Weighted clusters for the spin-1/2 Heisenberg model on a 1/4-depleted simple cubic lattice, J = (1, 1, 1, 1)

Spins 1/2 sit on an infinite simple cubic lattice with 1/4 of its sites removed. Its 3D cell has six sites (A1, A2, B, C1, C2, D), and C2(1,0,0) is C2 shifted by (1,0,0) cells. Each cell's twelve bonds form four symmetry classes:
class 1, J₁ = 1: A1–C2, A1–C2(1,0,0), A2–C1, A2–C1(−1,0,0) (making chains)
class 2, J₂ = 1: A1–B, A1–B(1,0,0), A2–B(0,−1,0), A2–B(1,−1,0) (making one-dimensional strands)
class 3, J₃ = 1: A1–D(0,1,−1), A2–D (making three-site paths)
class 4, J₄ = 1: A1–C1, A2–C2 (making dimers)
H = Σ J Sᵢ·Sⱼ counts each bond once, with ħ = 1. Bound the ground-state energy per site, e.

Bounds are rounded outwards (lower ones down, upper ones up), and a tiny safety margin can shift even round values. Gaps and percentages come from the printed numbers.

Let c₁, c₂, c₃, c₄ be the means of ⟨S·S⟩ over each class. Then e = (2/3)c₁ + (2/3)c₂ + (1/3)c₃ + (1/3)c₄. Adding angular momenta shows 2c₁ + 2c₂ + c₃ + c₄ ≥ −2 on a six-arm star (A1, B, C1, C2, B(1,0,0), C2(1,0,0), D(0,1,−1)). Multiplying by 1/3 gives e ≥ −0.6667.

Any state bounds e from above. These repeat a unit along the given cell vectors, perhaps with commuting or disjoint gates on top, so that interval arithmetic can evaluate them on the infinite lattice.
optimized unit | repeated by | e ≤
six unentangled spins | (1,0,0) (0,1,0) (0,0,1) | −0.5 + 10⁻⁶
six spins with 12 commuting gates exp(−iθSᶻSᶻ), one a bond, in local axes | (1,0,0) (0,1,0) (0,0,1) | −0.6214
two 12-site clusters | (2,1,−1) (1,0,1) (1,−1,0) | −0.5917
one 14-site and one 10-site cluster joined by six 4-site gates | (3,−1,0) (1,1,0) (0,0,1) | −0.6265

For Anderson's cluster bound, spread one cell's total couplings, 4 for c₁, 4 for c₂, 2 for c₃ and 2 for c₄, over the matching terms in a cluster, to make an operator W. Averaged over its symmetry copies, ⟨W⟩ = 6e in the ground state, so e ≥ λ/6 for its lowest eigenvalue λ. The weights can be tuned, and other terms added with weights that cancel over equivalent places, since neither changes that average. These are five of 37 clusters tried with tuned weights, each the best trade-off of bound and simplicity in its size range, except IV, picked as a weaker contrast:
I, A1 with its six neighbours and one further site: A1, C1, D(0,1,−1), B, B(1,0,0), A2(0,1,0), C2, C2(1,0,0)
II, A1 with its six neighbours and three further sites: A1, C1, D(0,1,−1), B, B(1,0,0), A2(0,1,0), C2, C2(1,0,0), A2(1,1,0), A2(−1,1,0)
III, A1 with its six neighbours and six further sites: A1, C1, D(0,1,−1), B, B(1,0,0), A2(0,1,0), A2(0,1,−1), C2, C2(1,0,0), A1(1,0,0), A1(−1,0,0), A2, A2(1,0,0)
IV, B with its four neighbours and eight further sites: B, A1, A1(−1,0,0), A2(0,1,0), A2(−1,1,0), C2, C1(−1,1,0), A2, A1(−1,1,0), D(0,1,0), D(−1,1,0), D(0,1,−1), D(−1,1,−1)
V, a class-2 square with its twelve neighbours: A1, B, A2(0,1,0), B(1,0,0), C1, C2(0,1,0), D(0,1,0), D(0,1,−1), A1(1,0,0), A1(−1,0,0), A2(1,1,0), A2(−1,1,0), C2, C1(0,1,0), C2(1,0,0), C1(−1,1,0)

The table has certified lower bounds on e, with the number of free weights in brackets. The gap is from a row's best bound to the best trial state's energy, relative to that energy's magnitude, 0.6265.
cluster | sites | bonds by class | equal weights | tuned weights | added pair terms | added four-site terms | gap | seconds
I | 8 | 2+4+1+1 | −0.7204 | −0.6667 (1) | none free | none free | 6.4% | 0.2
II | 10 | 2+6+1+1 | −0.7405 | −0.6667 (2) | −0.6667 (3) | −0.6667 (4) | 6.4% | 0.3
III | 13 | 6+6+2+3 | −0.7923 | −0.6662 (6) | −0.6661 (9) | not run | 6.3% | 2
IV | 13 | 4+4+4+2 | −0.7778 | none free | none free | not run | 24% | 0.2
V | 16 | 8+8+2+2 | −0.7458 | −0.6611 (2) | −0.6580 (4) | not run | 5.0% | 23
On V, tuned weights close 71% of the gap from −0.7458 and added pair terms 2.6%. The 10 sites of II beat the 13 of IV by 0.1111.

Number the sites of I from 1 to 8. Each row's terms share its weight evenly.
for | terms | equal weight | mean in a ground state of that W | tuned weight
c₁ | 1–7, 1–8 | 4 | −0.363 | 4
c₂ | 1–4, 1–5 | 2 | −0.219 | 4
c₂ | 4–6, 5–6 | 2 | −0.489 | 0
c₃ | 1–3 | 2 | −0.363 | 2
c₄ | 1–2 | 2 | −0.363 | 2
Equal weights let c₂ be −0.489 on 4–6 but −0.219 on the equivalent 1–4. Tuning gives these two terms the weights 0 and 2.0, and both means become −0.333 in a mixture of the tuned W's lowest states. For total Sᶻ = 1, 2, 3, 4, W's lowest levels are −4.0000, −4.0000, −4.0000, 3.0000, and no other sector goes below the least of them. With these rounded weights, interval Cholesky factorization proves W ≥ −4.0001, so e ≥ −0.6667.

The best lower bound is the table's entry for V with added pair terms, whose certificate isn't printed. So −0.6580 ≤ e ≤ −0.6265, which is 0.1265 to 0.1580 below the unentangled state's −0.5. Quantum Monte Carlo on 768 sites at temperature 1/40 gives an uncertified −0.6347 ± 0.0001, 74% of the way from the lower bound to the upper.
uncertified mean | optimum of cluster V | best trial state | difference × coefficient in e
c₁ | −0.3364 | −0.3244 | 0.0080
c₂ | −0.3044 | −0.2849 | 0.0130
c₃ | −0.3461 | −0.3377 | 0.0028
c₄ | −0.3461 | −0.3233 | 0.0076
The last column adds up to 0.0314, which differs from cluster V's gap of 0.0315 owing to rounding.

Retuning cluster III, without added terms, at other values of J₃ gives these bounds, beside its uncertified means:
J₃ | e ≥ | c₁ | c₂ | c₃ | c₄
0.25 | −0.5978 | −0.35 | −0.35 | −0.21 | −0.35
0.5 | −0.6171 | −0.34 | −0.34 | −0.25 | −0.34
0.75 | −0.6400 | −0.34 | −0.34 | −0.30 | −0.34
1.25 | −0.6955 | −0.33 | −0.33 | −0.37 | −0.33
1.5 | −0.7269 | −0.32 | −0.32 | −0.39 | −0.32
2 | −0.7943 | −0.31 | −0.31 | −0.42 | −0.31
Used as a trial state at another J₃, the original ground state has energy e + ((1/3)c₃)(J₃ − 1), which can't be below that row's bound. Since e ≤ −0.6265, J₃ = 2 gives c₃ ≥ (−0.7943 + 0.6265)/(1/3) ≥ −0.504 and J₃ = 0.25 gives c₃ ≤ (−0.5978 + 0.6265)/(−0.25) ≤ −0.114.